Two-electron density-matrix bounds for FAlN⁻, (12e, 10o)

The model geometry is linear, with these bond lengths in Å: Al–N 1.69; Al–F 1.71. H is the Coulomb Hamiltonian of 12 electrons in the 10 natural orbitals of a ¹A₁ CASSCF/cc-pVDZ solution, with 9 inner orbitals (7 a₁, 1 b₁, 1 b₂) kept full. This finite model is defined by its integrals in double precision, and its lower bounds say nothing about the continuum.

Orbitals (C2v labels; main atomic weights; outer means beyond the valence shells):
1 (b₁), 2 (b₂): F 2pπ
3 (a₁): σ(Al–F); F 2p 79%, F 2s 8%
4 (b₁), 5 (b₂): π(Al–N); N 2p 67%, Al 3p 31%
6 (a₁): σ(Al–N); N 2p 61%, Al 3s 32%
7 (a₁): σ*(Al–N); Al 3s 52%, N 2p 36%
8 (b₁), 9 (b₂): π*(Al–N); Al 3p 61%, N 2p 33%
10 (a₁): outer σ

The determinant Φ with occupations |2222220000⟩ lies at −395.7302 hartree. E is H's lowest singlet eigenvalue, in millihartree (mEh) from there, and −E will be called the correlation energy. How closely does each positivity condition bound E, and what does it forbid?

Energy bounds are rounded outwards (lower ones down, upper ones up). The gaps and percentages that follow come from the printed numbers, and are rounded down where marked ≥.

⟨H⟩ is linear in the one- and two-electron density matrices (the moments), so its minimum under conditions that every state obeys is a lower bound, here certified in interval arithmetic. The minimizing moments are called the optimum. With annihilators a, occupations n = a†a and their total N, ⟨B†B⟩ ≥ 0 for any linear combination B of monomials aa (D), a†a† (Q) or a†a (G). For aaa (T1) or a†aa (T2), the three-electron terms cancel in ⟨B†B + BB†⟩ ≥ 0. The moments are spin-invariant, and obey the sum rules ⟨X(N − 12)⟩ = ⟨XS_z⟩ = 0 for X = 1 or a†a. So the 12 electrons form 21 singlet and 45 triplet pairs, and the 8 holes 10 and 18. The 755 distinct moments fill blocks of these sizes.
operators | A₁ | A₂ | B₁ | B₂
D, Q, spin 0 | 22 | 9 | 12 | 12
D, Q, spin 1 | 12 | 9 | 12 | 12
G, spin 0 | 34 | 18 | 24 | 24
G, spin 1 | 34 | 18 | 24 | 24
T1, spin 1/2 | 92 | 72 | 83 | 83
T1, spin 3/2 | 28 | 36 | 28 | 28
T2, spin 1/2 | 280 | 216 | 252 | 252
T2, spin 3/2 | 120 | 108 | 111 | 111

H couples Φ by V = 203 mEh to a function with occupations |2221211100⟩ that lies Δ = 816 above it, so those two alone reach about Δ/2 − √(V² + Δ²/4) = −48. Full CI (3,588 ¹A₁ functions) gives a state Ψ with the leading weights |2222220000⟩ 0.856, |2221211100⟩ 0.024, |2222111010⟩ 0.024, |2221120110⟩ 0.019, |2222202000⟩ 0.019, |2220220200⟩ 0.017 and occupations 1.998, 1.998, 1.987, 1.905, 1.905, 1.895, 0.109, 0.096, 0.096, 0.012. Ψ proves E ≤ −169.42 and is numerically exact, so a lower bound's gap to that is its own slack. Among cheaper upper bounds, CISD (97 functions) gives −147, CISDT (473 functions) gives −149.7 and CISDTQ (1,435 functions) gives −167.91.

In the ladder, Pauli caps each spin orbital at one electron. An eigenvalue is the least value of a condition's mean square over B with coefficients of norm 1, and the last column has those below −10⁻⁵ of the next two conditions, at each optimum.
conditions | E ≥ | gap | gap over −E | seconds | eigenvalues
D | −19095 | 18925.58 | 11171% | 0.2 | Q −5.0, G −30
D+Pauli | −16310 | 16140.58 | 9527% | 0.2 | Q −1.0, G −10
DQ | −1897 | 1727.58 | 1020% | 0.3 | G −2.5, T1 −0.50
DG | −190.6 | 21.18 | 13% | 0.4 | Q −0.078, T1 −0.075
DQG | −182.10 | 12.68 | 7.5% | 0.4 | T1 −0.014, T2 −0.020
DQG+T1 | −178.01 | 8.59 | 5.1% | 1 | T2 −0.0079
DQG+T2 | −171.47 | 2.05 | 1.2% | 7.7 | –
DQG+T1+T2 | −171.47 | 2.05 | 1.2% | 8.1 | –

D alone lets orbital 3 [σ(Al–F)] hold 4.75 electrons, and Pauli closes 15% of the D gap.

The D+Pauli optimum violates Q, for example on orbitals 1, 2 [F 2pπ]. For B = a†₁↑a†₂↑, B†B = (1−n₁↑)(1−n₂↑) = 1 − n₁↑ − n₂↑ + n₁↑n₂↑ has the rounded mean 0.000 in Ψ, but −0.974 in that optimum. In all, Q closes 89% of the D+Pauli gap. Imposing this inequality alone gives E ≥ −14285, or 14% of the gain from Q. All of Q on these 2 orbitals gives E ≥ −12308, or 28% of that gain.

The DQ optimum violates G, for example on orbitals 4 [π(Al–N)] and 10 [outer σ]. For B = a†₄↑a₁₀↓, B†B = (1−n₄↑)n₁₀↓ = n₁₀↓ − n₄↑n₁₀↓ has the rounded mean 0.000 in Ψ, but −0.240 in that optimum. In all, G closes 99.3% of the DQ gap. Imposing this inequality alone gains next to nothing. All of G on these 2 orbitals gains next to nothing.

The DG optimum violates Q, for example on orbitals 4 [π(Al–N)] and 8 [π*(Al–N)]. Take B₁ = a†₈↑a†₈↓ and B₂ = a†₄↑a†₄↓.
rounded mean of | Ψ | DG
B₁†B₁ = (1−n₈↑)(1−n₈↓) = 1 − n₈↑ − n₈↓ + n₈↑n₈↓ | 0.928 | 0.924
B₂†B₂ = (1−n₄↑)(1−n₄↓) = 1 − n₄↑ − n₄↓ + n₄↑n₄↓ | 0.024 | 0.013
B₁†B₂ = a₈↓a₈↑a†₄↑a†₄↓ = a†₄↑a†₄↓a₈↓a₈↑ | −0.139 | −0.168
In the last column the cross term's size exceeds the Cauchy–Schwarz limit √(0.924×0.013) = 0.110. For B = B₁ + 4B₂, ⟨B†B⟩ = 0.924 + 16×0.013 − 8×0.168 = −0.212, against 0.200 in Ψ. In all, Q closes 40% of the DG gap. Imposing this 2×2 block alone gives E ≥ −190.3, or 3.5% of the gain from Q. All of Q on these 2 orbitals gives E ≥ −190.3, or 3.5% of that gain.

The DQG optimum violates T1, for example on orbitals 4 [π(Al–N)], 6 [σ(Al–N)] and 8 [π*(Al–N)]. Take B₁ = a₈↑a₆↓a₆↑ and B₂ = a₈↑a₄↓a₄↑ (braces are anticommutators).
rounded mean of | Ψ | DQG
{B₁†, B₁} = n₆↑n₆↓n₈↑ + (1−n₆↑)(1−n₆↓)(1−n₈↑) = 1 − n₆↑ − n₆↓ − n₈↑ + n₆↑n₆↓ + n₆↑n₈↑ + n₆↓n₈↑ | 0.051 | 0.050
{B₂†, B₂} = n₄↑n₄↓n₈↑ + (1−n₄↑)(1−n₄↓)(1−n₈↑) | 0.004 | −0.002
{B₁†, B₂} = [n₈↑ + (1−n₈↑)]a†₆↑a†₆↓a₄↓a₄↑ = a†₆↑a†₆↓a₄↓a₄↑ | 0.010 | 0.017
The last column's −0.002 for B₂ is already impossible, and the cross term makes it worse. For B = B₁ − 2B₂, ⟨B†B + BB†⟩ = 0.050 − 4×0.002 − 4×0.017 = −0.026, against 0.027 in Ψ. In all, T1 closes 32% of the DQG gap. Imposing this 2×2 block alone gives E ≥ −181.90, or 4.9% of the gain from T1. All of T1 on these 3 orbitals gives E ≥ −181.88, or 5.4% of that gain.

The DQG optimum violates T2, for example on orbitals 4 [π(Al–N)], 6 [σ(Al–N)], 7 [σ*(Al–N)] and 8 [π*(Al–N)]. Take B₁ = a†₈↓a₈↑a₆↑ and B₂ = a†₇↓a₈↑a₄↑.
rounded mean of | Ψ | DQG
{B₁†, B₁} = n₆↑n₈↑(1−n₈↓) + (1−n₆↑)(1−n₈↑)n₈↓ = n₈↓ + n₆↑n₈↑ − n₆↑n₈↓ − n₈↑n₈↓ | 0.028 | 0.028
{B₂†, B₂} = n₄↑(1−n₇↓)n₈↑ + (1−n₄↑)n₇↓(1−n₈↑) | 0.005 | −0.001
{B₁†, B₂} = −[n₈↑ + (1−n₈↑)]a†₆↑a†₇↓a₈↓a₄↑ = −a†₆↑a†₇↓a₈↓a₄↑ | −0.007 | −0.012
The last column's −0.001 for B₂ is already impossible, and the cross term makes it worse. For B = B₁ + 2B₂, ⟨B†B + BB†⟩ = 0.028 − 4×0.001 − 4×0.012 = −0.024, against 0.020 in Ψ. In all, T2 closes 84% of the DQG gap. Imposing this 2×2 block alone gives E ≥ −182.03, or 0.7% of the gain from T2. All of T2 on these 4 orbitals gives E ≥ −181.74, or 3.4% of that gain.

The DQG+T1 optimum violates T2, for example on orbitals 4 [π(Al–N)], 7 [σ*(Al–N)] and 8, 9 [π*(Al–N)]. Take B₁ = a†₉↓a₉↑a₈↑, B₂ = a†₇↓a₈↑a₇↑ and B₃ = a†₄↓a₈↑a₄↑.
rounded mean of | Ψ | DQG+T1
{B₁†, B₁} = n₈↑n₉↑(1−n₉↓) + (1−n₈↑)(1−n₉↑)n₉↓ = n₉↓ + n₈↑n₉↑ − n₈↑n₉↓ − n₉↑n₉↓ | 0.0178 | 0.0183
{B₂†, B₂} = n₇↑(1−n₇↓)n₈↑ + (1−n₇↑)n₇↓(1−n₈↑) | 0.0172 | 0.0159
{B₃†, B₃} = n₄↑(1−n₄↓)n₈↑ + (1−n₄↑)n₄↓(1−n₈↑) | 0.0091 | 0.0107
{B₁†, B₂} = −[n₈↑ + (1−n₈↑)]a†₇↓a†₉↑a₉↓a₇↑ = −a†₇↓a†₉↑a₉↓a₇↑ | 0.0101 | 0.0131
{B₁†, B₃} = −[n₈↑ + (1−n₈↑)]a†₄↓a†₉↑a₉↓a₄↑ = −a†₄↓a†₉↑a₉↓a₄↑ | −0.0034 | −0.0051
{B₂†, B₃} = [n₈↑ + (1−n₈↑)]a†₄↓a†₇↑a₇↓a₄↑ = a†₄↓a†₇↑a₇↓a₄↑ | 0.0040 | 0.0068
For B = B₁ − B₂ + B₃, the last column gives ⟨B†B + BB†⟩ = 0.0183 + 0.0159 + 0.0107 − 2×0.0131 − 2×0.0051 − 2×0.0068 = −0.0051, against 0.0091 in Ψ. In all, T2 closes 76% of the DQG+T1 gap. Imposing this 3×3 block alone gives E ≥ −177.91, or 1.5% of the gain from T2. All of T2 on these 4 orbitals gives E ≥ −177.91, or 1.5% of that gain.

The optima's moments, here and above, are uncertified. In this selection, n with no arrow counts both spins, and S is an orbital's spin.
rounded mean of | Ψ | DQG+T1+T2 | DQG+T1 | DQG | DQ
n₁, n₂ | 1.998 | 1.998 | 1.997 | 1.997 | 1.375
n₃ | 1.987 | 1.987 | 1.986 | 1.984 | 1.358
n₄, n₅ | 1.905 | 1.900 | 1.892 | 1.889 | 1.269
n₆ | 1.895 | 1.891 | 1.887 | 1.880 | 1.122
n₇ | 0.109 | 0.114 | 0.124 | 0.133 | 1.126
n₈, n₉ | 0.096 | 0.100 | 0.106 | 0.109 | 1.230
n₁₀ | 0.012 | 0.012 | 0.013 | 0.013 | 0.645
a†₇↑a†₇↓a₆↓a₆↑ | −0.143 | −0.146 | −0.150 | −0.143 | 0.151
a†₈↑a†₈↓a₄↓a₄↑ | −0.139 | −0.142 | −0.150 | −0.150 | 0.060
a†₁₀↑a†₁₀↓a₃↓a₃↑ | −0.060 | −0.060 | −0.063 | −0.068 | −0.044
S₄·S₈ | −0.022 | −0.021 | −0.024 | −0.023 | −0.170
S₆·S₇ | −0.021 | −0.020 | −0.024 | −0.020 | −0.204

So −171.47 ≤ E ≤ −169.42. CISD provably holds at least 147/182.10 ≥ 80.7% of the correlation energy by DQG, and 147/171.47 ≥ 85.7% by DQG+T1+T2.